Ising model on the honeycomb lattice, with J₁, J₂, J₃ and Y

The infinite honeycomb lattice consists of the integer points (x, y) with x − y not divisible by 3, with metric R² = x² + xy + y². Each site has a spin σ = ±1, and H = Σ J σᵢσⱼ + Σ Y σᵢσⱼσₖσₗ, counting each pair once, with couplings labelled by symmetry class. Y acts on every image of the 4-site cluster (1,0), (2,0), (0,1), (1,2) (3 per site).

class | R² | example | pairs per site
1 | 1 | (1,0) to (0,1) | 3/2
2 | 3 | (2,0) to (0,1) | 3
3 | 4 | (−1,0) to (1,0) | 3/2

Bound the ground-state energy per site, E₀, for (J₁, J₂, J₃, Y) = (−3, 1, 1, −1), (4, 1, −1, 1), (3, 1, −1, −1), (−5, 2, −2, 1) and (5, −1, 2, −3).

With spatial averages C = ⟨σᵢσⱼ⟩ and U = ⟨σᵢσⱼσₖσₗ⟩, the energy per site is E = (3/2)J₁C₁ + 3J₂C₂ + (3/2)J₃C₃ + 3YU. An inequality that holds in every state of a small cluster can be averaged over all the cluster's symmetry images. That makes it a linear constraint on these moments in any configuration, periodic or not. Below, a, b, c, … are the values on a cluster's sites, in order, and brackets give the classes of their pairs. Each step adds a constraint that the last optimum violates, and minimizes E again. The steps were picked from a wider search, with the final certificate known.

For (−3, 1, 1, −1), E = −(9/2)C₁ + 3C₂ + (3/2)C₃ − 3U. Term by term, E ≥ −12 at the moments (C₁, C₂, C₃, U) = (1, −1, −1, 1).
On the triangle a (1,0), b (2,0), c (0,1) [ab, ac in class 1; bc in 2], ⟨(b+c−a)²⟩ = 3 − 4C₁ + 2C₂ ≥ 1, as the sum is odd, so L₁ = 1 − 2C₁ + C₂ ≥ 0. It was −2 at the last optimum; now linear programming gives E ≥ −15/2 at (0, −1, −1, 1).
On the equilateral triangle a (2,0), b (0,1), c (1,2) [all pairs in class 2], (a+b+c)² ≥ 1 gives L₂ = 1 + 3C₂ ≥ 0. It was −2; now E ≥ −7 at (1/3, −1/3, −1, 1).
On a (1,0), b (2,0), c (0,1), d (1,2), add these lines, whose means follow the arrows:
  −bc → −C₂
  ad → C₃
  −abcd → −U
Over 2⁴ states the least sum is −1, so L₃ = 1 − C₂ + C₃ − U ≥ 0. It was −2/3; now E ≥ −6 at (1/3, −1/3, −1/3, 1).
On a (1,0), b (2,0), c (0,1), d (1,2) [ab, ac in 1; bc, bd, cd in 2; ad in 3; abcd in U], ⟨(1−a)(1+b)(1+c)(1+d) + (1+a)(1−b)(1−c)(1−d)⟩ = 2 − 4C₁ + 6C₂ − 2C₃ − 2U, so L₄ = 1 − 2C₁ + 3C₂ − C₃ − U ≥ 0. It was −4/3; now E ≥ −5 at (1/3, −1/3, −1, 1/3).
The certificate is E + 5 = (3/2)L₁ + (1/2)L₂ + (9/4)L₃ + (3/4)L₄, in which no term is negative. From above, a search of periodic cells suggests σ = −1 only where x − y ≡ 1, 2 mod 6 (4-site cell). Per cell 2 of 6, 8 of 12 and 6 of 6 pairs are antiparallel, which matches the optimum, so E₀ = −5.
Relative to the ordering energy (a uniformly random configuration’s energy minus this one’s), 5, the gap went 140%, 50%, 40%, 20%, 0, and dropping one constraint reopens it to 20% (L₁), 35% (L₃) or 20% (L₄). Dropping just L₂ costs nothing. For general couplings the multipliers are (3J₃ + 6Y − 3J₁)/4 on L₁, (J₁ + 4J₂ + 3J₃ + 2Y)/4 on L₂, (3J₃ − 6Y)/4 on L₃ and (−3J₃ − 6Y)/4 on L₄. Varying J₂ alone, the proof holds for J₂ ≥ 1/2. Below 1/2 the structure is beaten by σ = +1 everywhere, with moments (1, 1, 1, 1).

For (4, 1, −1, 1), E = 6C₁ + 3C₂ − (3/2)C₃ + 3U. With L₁ to L₄, E ≥ −23/2 at (−1, −1/3, 1, −1).
On the sites of L₁, (a+b+c)² ≥ 1 gives L₅ = 1 + 2C₁ + C₂ ≥ 0. It was −4/3; now E ≥ −15/2 at (−1, 1, 1, −1).
On (−1,0), (1,0), (0,1) [bc in 1; ac in 2; ab in 3], (b+c−a)² ≥ 1 gives L₆ = 1 + C₁ − C₂ − C₃ ≥ 0. It was −2, but (−1/3, −1/3, 1, −1) still reaches −15/2.
On the sites of L₄, ⟨(1−a)(1−b)(1−c)(1−d) + (1+a)(1+b)(1+c)(1+d)⟩ = 2 + 4C₁ + 6C₂ + 2C₃ + 2U, so L₇ = 1 + 2C₁ + 3C₂ + C₃ + U ≥ 0. It was −2/3; now E ≥ −63/10 at (−1/5, −1/5, 1, −1).
On the sites of L₃, add:
  −bc → −C₂
  −ad → −C₃
  abcd → U
Over 2⁴ states the least sum is −1, so L₈ = 1 − C₂ − C₃ + U ≥ 0. It was −4/5; now E ≥ −11/2 at (−1/3, −1/3, 1, −1/3).
The certificate is E + 11/2 = (1/4)L₂ + (9/4)L₅ + (3/4)L₇ + (9/4)L₈. Take σ = −1 only where x + y ≡ 0 mod 2 (4-site cell). Per cell 4 of 6, 8 of 12 and 0 of 6 pairs are antiparallel, which matches the optimum, so E₀ = −11/2.
Relative to the ordering energy, 11/2, the gap went 109%, 36%, 36%, 15%, 0, and dropping one constraint reopens it to 18% (L₇) or 15% (L₈). Dropping just L₂ or L₅ costs nothing. The simpler choice of σ = −1 only where x − y ≡ 1 mod 3 (2-site cell) has moments (−1, 1, −1, −1), so the certificate's nonzero term is L₂ = 4, and it lies (1/4)·4 = 1 above the lower bound.

For (3, 1, −1, −1), E = (9/2)C₁ + 3C₂ − (3/2)C₃ − 3U. With L₁ to L₈, E ≥ −69/11 at (−5/11, −1/11, 7/11, 1).
On the sites of L₄, ⟨(1−a)(1−b)(1−c)(1+d) + (1+a)(1+b)(1+c)(1−d)⟩ = 2 + 4C₁ − 2C₂ − 2C₃ − 2U, so L₉ = 1 + 2C₁ − C₂ − C₃ − U ≥ 0. It was −16/11; now E ≥ −5 at (−1/3, −1/3, −1/3, 1).
On a (1,0), b (2,0), c (0,1), d (2,1), e (0,2) [ab, ac, bd, ce in 1; ad, ae, bc, de in 2; be, cd in 3], ⟨(a+b+c+d+e)²⟩ = 5 + 8C₁ + 8C₂ + 4C₃ ≥ 1, so L₁₀ = 1 + 2C₁ + 2C₂ + C₃ ≥ 0. It was −2/3; now E ≥ −21/5 at (−1/5, −1/5, −1/5, 1).
On a (1,0), b (2,0), c (0,1), d (2,1), e (0,2), add:
  bc → C₂
  −(abde + acde) → −2U
Over 2⁵ states the least sum is −1, so L₁₁ = 1 + C₂ − 2U ≥ 0. It was −6/5; now E ≥ −4 at (−1/3, −1/3, 1/3, 1/3).
The certificate is E + 4 = (19/16)L₂ + (15/8)L₉ + (3/8)L₁₀ + (9/16)L₁₁. Take σ = −1 only where 4x − y ≡ 1, 2, 4, 11 mod 12 (8-site cell). Per cell 8 of 12, 16 of 24 and 4 of 12 pairs are antiparallel, which matches the optimum, so E₀ = −4.
Relative to the ordering energy, 4, the gap went 57%, 25%, 5.0%, 0, and dropping one constraint reopens it to 20% (L₉) or 5.0% (L₁₁). Dropping just L₂ or L₁₀ costs nothing. As C₃ = 1/3 − (7/12)L₂ − (1/2)L₉ + (1/2)L₁₀ + (1/4)L₁₁, any configuration within ε of E₀ has 1/3 − (28/57)ε ≤ C₃ ≤ 1/3 + (4/3)ε.

For (−5, 2, −2, 1), E = −(15/2)C₁ + 6C₂ − 3C₃ + 3U. With L₁ to L₁₁, E ≥ −17/2 at (1/3, −1/3, 1/3, −1).
On the sites of L₁₀, ⟨(a−b−c+d+e)²⟩ = 5 − 8C₁ + 8C₂ − 4C₃ ≥ 1, so L₁₂ = 1 − 2C₁ + 2C₂ − C₃ ≥ 0. It was −2/3; now E ≥ −27/4 at (1/2, 0, 0, −1).
On the sites of L₄, ⟨(1−a)(1+b)(1+c)(1−d) + (1+a)(1−b)(1−c)(1+d)⟩ = 2 − 4C₁ − 2C₂ + 2C₃ + 2U, so L₁₃ = 1 − 2C₁ − C₂ + C₃ + U ≥ 0. It was −1; now E ≥ −63/10 at (1/5, −1/5, 1/5, −1).
On the sites of L₁₁, add:
  −(ab + ac + bd + ce) → −4C₁
  2bc → 2C₂
  −(be + cd) → −2C₃
  abde + acde → 2U
Over 2⁵ states the least sum is −2, so L₁₄ = 1 − 2C₁ + C₂ − C₃ + U ≥ 0. It was −4/5; now E ≥ −9/2 at (1/3, −1/3, −1/3, −1/3).
The certificate is E + 9/2 = (3/4)L₂ + (3/4)L₁₂ + (3/8)L₁₃ + (21/8)L₁₄. Take σ = −1 only where y ≡ 0, 1 mod 4 (8-site cell). Per cell 4 of 12, 16 of 24 and 8 of 12 pairs are antiparallel, which matches the optimum, so E₀ = −9/2.
Relative to the ordering energy, 9/2, the gap went 89%, 50%, 40%, 0, and dropping one constraint reopens it to 40% (L₁₄). Dropping just L₂, L₁₂ or L₁₃ costs nothing. For general couplings the multipliers are (J₁ + 4J₂ + 2J₃ + 4Y)/4 on L₂, (−3J₁ − 12Y)/4 on L₁₂, (6J₃ − 3J₁)/8 on L₁₃ and (3J₁ − 6J₃ + 24Y)/8 on L₁₄. Varying J₃ alone, the proof holds for −5/2 ≤ J₃ ≤ 3/2. Below −5/2 the structure is beaten by σ = −1 only where x + y ≡ 0 mod 2 (4-site cell), with moments (−1/3, −1/3, 1, −1/3).

For (5, −1, 2, −3), E = (15/2)C₁ − 3C₂ + 3C₃ − 9U. With L₁ to L₁₄, E ≥ −237/26 at (−5/13, 1/13, −5/13, 7/13).
On the sites of L₁₁, add:
  ab + ac + bd + ce → 4C₁
  2bc → 2C₂
  be + cd → 2C₃
  −(abde + acde) → −2U
Over 2⁵ states the least sum is −2, so L₁₅ = 1 + 2C₁ + C₂ + C₃ − U ≥ 0. It was −8/13; now E ≥ −81/10 at (−1/5, 1/5, −1/5, 3/5).
On the regular hexagon a (1,0), b (2,0), c (0,1), d (2,1), e (0,2), f (1,2), add:
  2(ab + ac + bd + ce + df + ef) → 12C₁
  ad + ae + bc + bf + cf + de → 6C₂
  2(af + be + cd) → 6C₃
  −7(abcf + abde + acde + adef + bcdf + bcef) → −42U
Over 2⁶ states the least sum is −18, so L₁₆ = 3 + 2C₁ + C₂ + C₃ − 7U ≥ 0. It was −8/5; now E ≥ −15/2 at (−1/3, 1/3, −1/3, 1/3).
The certificate is E + 15/2 = 3L₃ + (15/8)L₉ + (3/2)L₁₅ + (3/8)L₁₆. Take σ = −1 only at (1,0), (0,2), with periods (3,0), (0,3) (6-site √3×√3 cell). Per cell 6 of 9, 6 of 18 and 6 of 9 pairs are antiparallel, which matches the optimum, so E₀ = −15/2.
Relative to the ordering energy, 15/2, the gap went 22%, 8.0%, 0, and dropping one constraint reopens it to 53% (L₃), 22% (L₉), 10% (L₁₅) or 8.0% (L₁₆). The simpler choice of σ = −1 only where x − y ≡ 1 mod 3 (2-site cell) has moments (−1, 1, −1, −1), so the certificate's nonzero term is L₁₆ = 8, and it lies (3/8)·8 = 3 above the lower bound.

The searches whose results were kept took 0.1 s, with candidate clusters and inequalities already listed.